Quantum Max Cut on a graph with 9 vertices and 14 edges

On 9 qubits, hᵢⱼ = (1 − SWAPᵢⱼ)/2 projects on a singlet. Bound the top eigenvalue λ of Σ hᵢⱼ over the 14 edges 1–2, 1–5, 2–3, 2–7, 2–8, 3–4, 3–7, 3–8, 4–5, 5–6, 5–9, 6–7, 7–8, 8–9.

Bounds are rounded outwards (lower ones down, upper ones up). Percentages come from the printed bounds, and the share of λ that the matching achieves is rounded down.

Any state's score bounds λ from below. A maximum cut, {1,4,6,7,8,9} | {2,3,5}, misses 2–3, 6–7, 7–8, 8–9, and scores 10/2 as a product state. Singlets on the matching 2–8, 3–4, 5–9, 6–7 leave 1/4 on the other edges, and score 4 + 10/4 = 6.5.

From above, a star of d edges has Σh ≤ (d+1)/2, so the positive parts of 2⟨h⟩ − 1 form a fractional matching. Its dual, yᵢ + yⱼ ≥ 1 with y = 1/2 on every vertex, gives λ ≤ (14 + 4.5)/2 = 9.25.

Squares of Hermitian operators are nonnegative, and expand by h² = h and {hᵢⱼ, hᵢₖ} = (hᵢⱼ + hᵢₖ − hⱼₖ)/2. Images are under the 24 symmetries generated by (6 9)(7 8), (1 4)(2 3) and (3 7)(4 6).
  (4 − 3h₁₂ − 2h₁₅)² = 16 − 12h₁₂ − 9h₁₅ − 3h₂₅, weight 3, 4 images
  (5 − 3h₁₂ − 2(h₂₃ + h₂₇ + h₂₈))² = 25 − 12h₁₂ − 9(h₂₃ + h₂₇ + h₂₈) − 3(h₁₃ + h₁₇ + h₁₈) − 2(h₃₇ + h₃₈ + h₇₈), weight 4, 4 images
  (5 − 2(h₁₅ + h₄₅ + h₅₆ + h₅₉))² = 25 − 10(h₁₅ + h₄₅ + h₅₆ + h₅₉) − 2(h₁₄ + h₁₆ + h₁₉ + h₄₆ + h₄₉ + h₆₉), weight 6
The weighted sum is ≥ 0, with constant 4×3×16 + 4×4×25 + 6×25 = 742. Dropping non-edges, each coefficient of −h should reach 88:
  1–2, 3–4, 6–7, 8–9: 3×12 + 4×12 = 84, short by 4 each
  1–5, 4–5, 5–6, 5–9: 3×9 + 6×10 = 87, short by 1 each
  2–3, 2–7, 2–8, 3–7, 3–8, 7–8: 2×4×9 + 2×4×2 = 88
Since h ≤ 1, λ ≤ (742 + 20)/88 < 8.6591.

Diagonalization certifies 7.2032 ≤ λ ≤ 7.2033. Measured from the lower end, the stars are 28% off and these squares 20%. At level k of a hierarchy, a semidefinite program finds the best sum of squares of degree-k polynomials in Paulis or swaps:
  Pauli level 1 (6 moments): λ ≤ 9.4160, 31% off
  swap level 1 (34 moments): λ ≤ 7.8159, 8.5% off
  Pauli level 2 (34 moments): λ ≤ 7.4887, 4.0% off
  swap level 1 plus products of two edges (79 moments, 0.1 s): λ ≤ 7.2272, 0.33% off

Uncertified ⟨h⟩ at swap level 1 (in brackets, one of several top eigenstates, symmetrized), for one edge of each symmetry class: 0.77 (0.67) on 1–2, 0.55 (0.53) on 1–5, 0.42 (0.40) on 2–3. The relaxation puts 12.138 on the 36 pairs within {1…9}, where a total spin ≥ 1/2 allows (9 − 1)(9 + 3)/8 = 12. That constraint alone gives 7.7680, closing 8% of the gap.

Total spin 9/2 scores 0. For each lower total spin S, the top eigenvalue, and its bound from swap level 1 with ⟨hS²⟩ = S(S+1)⟨h⟩ imposed:
  S = 7/2, irrep [8,1], dimension 9 − 1 = 8: x/2 ≈ 2.651, where x² − 7x + 9 = 0; bound 2.830
  S = 5/2, irrep [7,2], dimension 36 − 9 = 27: x/2 ≈ 5.186, where x² − 15x + 48 = 0; bound 5.340
  S = 3/2, irrep [6,3], dimension 84 − 36 = 48: x/2 ≈ 6.775, where x⁴ − 34x³ + 407x² − 2010x + 3385 = 0; bound 6.974
  S = 1/2, irrep [5,4], dimension 126 − 84 = 42: 7.203; bound 7.768
Only S = 1/2 has a bound reaching λ.

By the printed squares alone, the matching achieves 6.5/8.6591 ≥ 75.0% of λ.